Several small T2′ blocks in place of one large one: SiN⁻ at 3.20 Å (singlet), in cc-pVDZ

SiN⁻, with its nuclei 3.20 Å apart along z. We keep 10 electrons in 26 localized RHF/cc-pVDZ orbitals, and freeze 12 core electrons. Filled in Hartree–Fock: 1 = s(Si), 2 = σ(Si–N), 3 = πx(Si–N), 4 = πy(Si–N), 5 = s(N). Empty: 6 = σ*(Si–N), 7 = πx*(Si–N), 8 = πy*(Si–N). Outer (empty, and beyond the valence shells): 9–17 = s, px, py, pz, dxy, dyz, dz², dxz, dx²−y² on Si; 18–26 = s, px, py, pz, dxy, dyz, dz², dxz, dx²−y² on N.

H is the Hamiltonian in these orbitals, defined by its integrals rounded to doubles, and E₀ is its lowest singlet energy, in this finite basis and not the continuum. Energies are in millihartree, measured from the Hartree–Fock energy, rounded to −342.85648 hartree. Hartree–Fock means the solution that our iterations reach, which need not be the lowest. Bounds are proved, rounding errors included, and other numbers are only computed. The bounds are rounded outwards, and the windows between them come from the printed numbers. A solve can stop short of its optimum, usually by under 0.1 millihartree, so two solves of the same program can differ slightly.

A lower bound L comes from a semidefinite program that writes H − L as a sum of squares, plus terms that vanish at this electron number and spin. The P, Q and G conditions supply the squares O†O in which O is a sum of terms a_p a_q (P), of terms a†_p a†_q (Q), or of terms a†_p a_q and a constant (G). The T2′ condition supplies (C + u)†(C + u) + (C + v)(C + v)†, whose three-body parts cancel. Here C is a sum of cubic terms a†_p a_q a_r, and u and v are sums of single annihilators. We use the doublet part of T2′, in which C has spin ½ and is a sum of terms E_pq a_r, where E_pq = a†_p↑ a_q↑ + a†_p↓ a_q↓. The dual program minimizes the energy over one- and two-electron density matrices that give the vanishing terms a zero mean and no allowed square a negative one. No real state need have these relaxed density matrices. A square's mean is a quadratic form in its coefficients, so each condition says that this form's matrix has no negative eigenvalue. To write it, we normal-order the terms with respect to Hartree–Fock, and count distinct products of spin-orbital operators as orthonormal.

An upper bound comes from a trial state, for which we try two or more choices of orbitals and starting point, suggested by a rough solve with T2′, and keep the most promising. Apart from the bound, we compute the state's second-order perturbation correction, from a random sample of its terms if there are too many to sum.

A selected-CI trial state of about 1 million determinants in atom-centred orbitals gives E₀ ≤ −578.7, and second-order perturbation theory would lower its energy by 0.75. P, Q and G give E₀ ≥ −664.3, so the window between the bounds is 85.6 wide.

The whole T2′ matrix has rows for 26³ = 17576 index triples pqr. It gives E₀ ≥ −592.0, a window of 13.3. Diagonalizing a matrix costs the cube of its size, so it can be cheaper to impose positivity on several smaller blocks of it, which may overlap. Each C then holds the triples of one block, with u and v ranging over all orbitals. We count the cost as the sum of the cubes of the blocks' sizes, relative to 17576³. Some blocks are built from these groups of orbitals. A group's change in occupation is the sum of |occupation − Hartree–Fock occupation| over its orbitals.
group | orbitals | change in occupation in the trial state
s(Si) | 1 | 0.081
σ(Si–N) | 2, 6 | 0.950
π(Si–N) | 3, 4, 7, 8 | 3.389
s(N) | 5 | 0.032
outer(Si) | 9–17 | 0.111
outer(N) | 18–26 | 0.064

We first compare some ways to form the blocks. For each block we give its number of triples, and its lowest eigenvalue at the relaxed density matrices of P, Q and G. Eigenvalues are in thousandths. A negative eigenvalue is a violation, and any above −0.05 is shown as 0. In a pattern such as o†oe, the letters say whether p, q and r are occupied (o) or empty (e) in Hartree–Fock, with q and r in either order, and ∗ is any orbital.

(a) One block for each group, holding the triples with p in that group.
s(Si): 676, −8.8; σ(Si–N): 1352, −44.5; π(Si–N): 2704, −45.4; s(N): 676, −4.3; outer(Si): 6084, −1.8; outer(N): 6084, −2.7.
The cost is 0.087, and E₀ ≥ −653.5, a window of 74.8.

(b) One block for each group, holding the triples with q or r in that group.
s(Si): 1326, −11.7; σ(Si–N): 2600, −77.6; π(Si–N): 4992, −63.6; s(N): 1326, −3.9; outer(Si): 10062, −7.7; outer(N): 10062, −13.8.
The cost is 0.40, and E₀ ≥ −626.7, a window of 48.0.

(c) One block for each group, holding the triples with at least two indices in that group.
s(Si): 76, 0; σ(Si–N): 296, −42.4; π(Si–N): 1120, −50.7; s(N): 76, 0; outer(Si): 4860, −1.6; outer(N): 4860, −2.1.
The cost is 0.043, and E₀ ≥ −658.1, a window of 79.4.

(d) One block for each group, holding the triples with p and at least one of q and r in that group.
s(Si): 51, 0; σ(Si–N): 200, −33.9; π(Si–N): 768, −40.5; s(N): 51, 0; outer(Si): 3483, −1.6; outer(N): 3483, −1.1.
The cost is 0.016, and E₀ ≥ −661.2, a window of 82.5.

(e) One block for each group, holding the triples with one of q and r in that group and the other occupied.
s(Si): 234, −0.8; σ(Si–N): 494, −54.4; π(Si–N): 936, −35.8; s(N): 234, −0.8; outer(Si): 2340, −0.1; outer(N): 2340, −3.1.
The cost is 0.0049, and E₀ ≥ −657.4, a window of 78.7.

(f) One block for each pattern of occupied and empty orbitals.
o†oo: 125, −0.6; o†oe: 1050, −40.8; o†ee: 2205, −15.9; e†oo: 525, −19.9; e†oe: 4410, −45.5; e†ee: 9261, −6.4.
The cost is 0.16, and E₀ ≥ −660.6, a window of 81.9.

(g) One block for each number of occupied orbitals among q and r.
∗†oo: 650, −28.4; ∗†oe: 5460, −52.6; ∗†ee: 11466, −26.5.
The cost is 0.31, and E₀ ≥ −649.1, a window of 70.4.

Of those with at least four blocks and a cost under 0.2, (a) is the best, so we start from it and merge blocks. Each round tries several pairs, and keeps the merger that gains most. The tables give the merged block's lowest and fifth-lowest eigenvalues, at the relaxed density matrices before the merger. A round's candidates are the mergers that keep the cost under 0.8. If there are more than ten, we find the five lowest eigenvalues for each, and try the seven with the lowest sum and three others at random. We stop once we have 96% of the whole matrix's gain, or when a round has fewer than two candidates.

Round 1, with the blocks B1 = s(Si), B2 = σ(Si–N), B3 = π(Si–N), B4 = s(N), B5 = outer(Si) and B6 = outer(N). We try 10 of the 15 candidates.
merger | triples | lowest eigenvalue | fifth
B1+B2 | 2028 | −12.4 | −4.9
B1+B3 | 3380 | −20.2 | −4.8
B1+B4 | 1352 | −2.4 | −0.8
B1+B5 | 6760 | −10.6 | −5.9
B2+B3 | 4056 | −29.7 | −19.3
B2+B4 | 2028 | −8.1 | −2.6
B3+B5 | 8788 | −7.2 | −4.3
B3+B6 | 8788 | −6.3 | −3.6
B4+B5 | 6760 | −4.0 | −0.8
B4+B6 | 6760 | −4.8 | −4.6
Gains (here and below, from the unrounded bounds), largest first: B3+B6 14.8, B4+B6 9.5, B3+B5 6.8, B2+B3 6.0, B1+B5 5.5, B1+B3 3.0, B2+B4 1.2, B1+B2 0.89, B4+B5 0.87, B1+B4 0.07.
With B3+B6 the cost is 0.17, and E₀ ≥ −638.7, a window of 60.0.

Round 2, with the blocks B1 = s(Si), B2 = σ(Si–N), B3 = π(Si–N) + outer(N), B4 = s(N) and B5 = outer(Si).
merger | triples | lowest eigenvalue | fifth
B1+B2 | 2028 | −11.5 | −2.3
B1+B3 | 9464 | −18.5 | −5.0
B1+B4 | 1352 | −2.6 | −0.5
B1+B5 | 6760 | −9.6 | −5.1
B2+B3 | 10140 | −29.0 | −16.5
B2+B4 | 2028 | −5.6 | −1.4
B2+B5 | 7436 | −4.3 | −2.3
B3+B4 | 9464 | −8.0 | −5.7
B3+B5 | 14872 | −6.2 | −4.2
B4+B5 | 6760 | −3.6 | −0.8
Gains, largest first: B2+B3 19.4, B3+B5 11.2, B3+B4 8.1, B1+B5 5.0, B1+B3 4.0, B2+B5 2.3, B1+B2 0.73, B2+B4 0.62, B4+B5 0.62, B1+B4 0.05.
With B2+B3 the cost is 0.23, and E₀ ≥ −619.3, a window of 40.6.

Round 3, with the blocks B1 = s(Si), B2 = σ(Si–N) + π(Si–N) + outer(N), B3 = s(N) and B4 = outer(Si).
merger | triples | lowest eigenvalue | fifth
B1+B2 | 10816 | −14.3 | −3.8
B1+B3 | 1352 | −1.6 | −0.3
B1+B4 | 6760 | −6.7 | −3.2
B2+B3 | 10816 | −7.3 | −3.9
B2+B4 | 16224 | −5.9 | −4.9
B3+B4 | 6760 | −1.7 | −0.3
Gains, largest first: B2+B4 19.3, B2+B3 5.8, B1+B2 3.8, B1+B4 3.2, B3+B4 0.17, B1+B3 0.04.
With B2+B4 the cost is 0.79, and E₀ ≥ −600.0, a window of 21.3.

Leaving aside the mergers that we didn't keep, the choices that nothing as cheap beats are, in order of cost, (e), (a), round 1, round 2, round 3 and the whole matrix, whose cost is 1.